Sums of squares for a spin-½ chain with XXX, YXY, XZ and ZX terms

Each site n ∈ ℤ has a spin ½, with Pauli matrices Xₙ, Yₙ, Zₙ, and

H = Σₙ [−XₙXₙ₊₁Xₙ₊₂ − 0.25 YₙXₙ₊₁Yₙ₊₂ + 0.5 (XₙZₙ₊₁ + ZₙXₙ₊₁)].

Bound the ground-state energy per site, e, by writing H as a constant plus squares.

Bounds are rounded outwards (lower ones down, upper ones up). Gaps come from the printed numbers.

Term by term, e ≥ −2.25. Anticommuting terms do better, with a term shared among its translates where that helps: (0.25X₁Z₂ + 0.25X₂Z₃)² = 0.125 and (−X₁X₂X₃ + 0.25Z₁X₂ − 0.25Y₂X₃Y₄ + 0.25Z₂X₃)² = 1.1875, so e ≥ −√0.125 − √1.1875 ≥ −1.444.

A square A†A has a nonnegative mean, and a Pauli string's lies in [−1, 1]. Write ≃ for equality once summed over translates.
A = 2X₁Y₂ − Y₁Z₂ + iY₂Y₃ + 2iZ₂X₃ has A†A = 10 + 4Z₁X₂ + 4X₂Z₃ − 8X₁X₂X₃ − 2Y₁X₂Y₃ ≃ 10 + 4X₁Z₂ + 4Z₁X₂ − 8X₁X₂X₃ − 2Y₁X₂Y₃.
The summand of H is then ≃ 0.125 A†A − 1.25, so e ≥ −1.25.

Matrix-product states of bond dimension χ give e ≤ −1.1587 (χ = 2) and −1.15998 (χ = 4 to 32). The best product state found has −1.15427, which puts the correlation energy at about 0.00571. Gaps to −1.15998 below are fractions of that.

A semidefinite program finds the best squares built from all strings, of limited length, in a window of sites, with leftover terms of H bounded by their size:

most factors | most sites spanned | window | strings | e ≥ | gap | time
1 | 1 | 4 | 13 | −2.25 | 191× | 0.02 s
1 | 1 | 12 | 37 | −2.25 | 191× | 0.03 s
2 | 2 | 4 | 40 | −1.185 | 438% | 0.03 s
2 | 2 | 10 | 112 | −1.173 | 228% | 0.4 s
2 | 3 | 6 | 100 | −1.1613 | 23% | 0.3 s
3 | 3 | 4 | 112 | −1.1687 | 153% | 0.2 s
3 | 3 | 6 | 208 | −1.16043 | 7.9% | 3 s
2 | 3 | 10 | 184 | −1.16060 | 11% | 3 s

So −1.16043 ≤ e ≤ −1.15998. The lower bound comes from the row (3, 3, 6), by a separate certificate that is not printed. The row (2, 3, 6) falls from −1.1613 to −1.1628 when the squares may not use Xₙ anywhere, −1.1619 without XₙXₙ₊₁, −1.1617 without XₙZₙ₊₁, −1.1617 without ZₙXₙ₊₁, −1.1616 without YₙXₙ₊₁, −1.1616 without XₙYₙ₊₁, −1.1615 without XₙXₙ₊₂ and −1.1615 without YₙXₙ₊₂. Other strings, which it uses no more than these, were not tested.

uncertified mean | best row's optimum | trial state
XₙXₙ₊₁Xₙ₊₂ | 0.860 | 0.860
YₙXₙ₊₁Yₙ₊₂ | 0.046 | 0.039
XₙZₙ₊₁ | −0.289 | −0.290
ZₙXₙ₊₁ | −0.289 | −0.290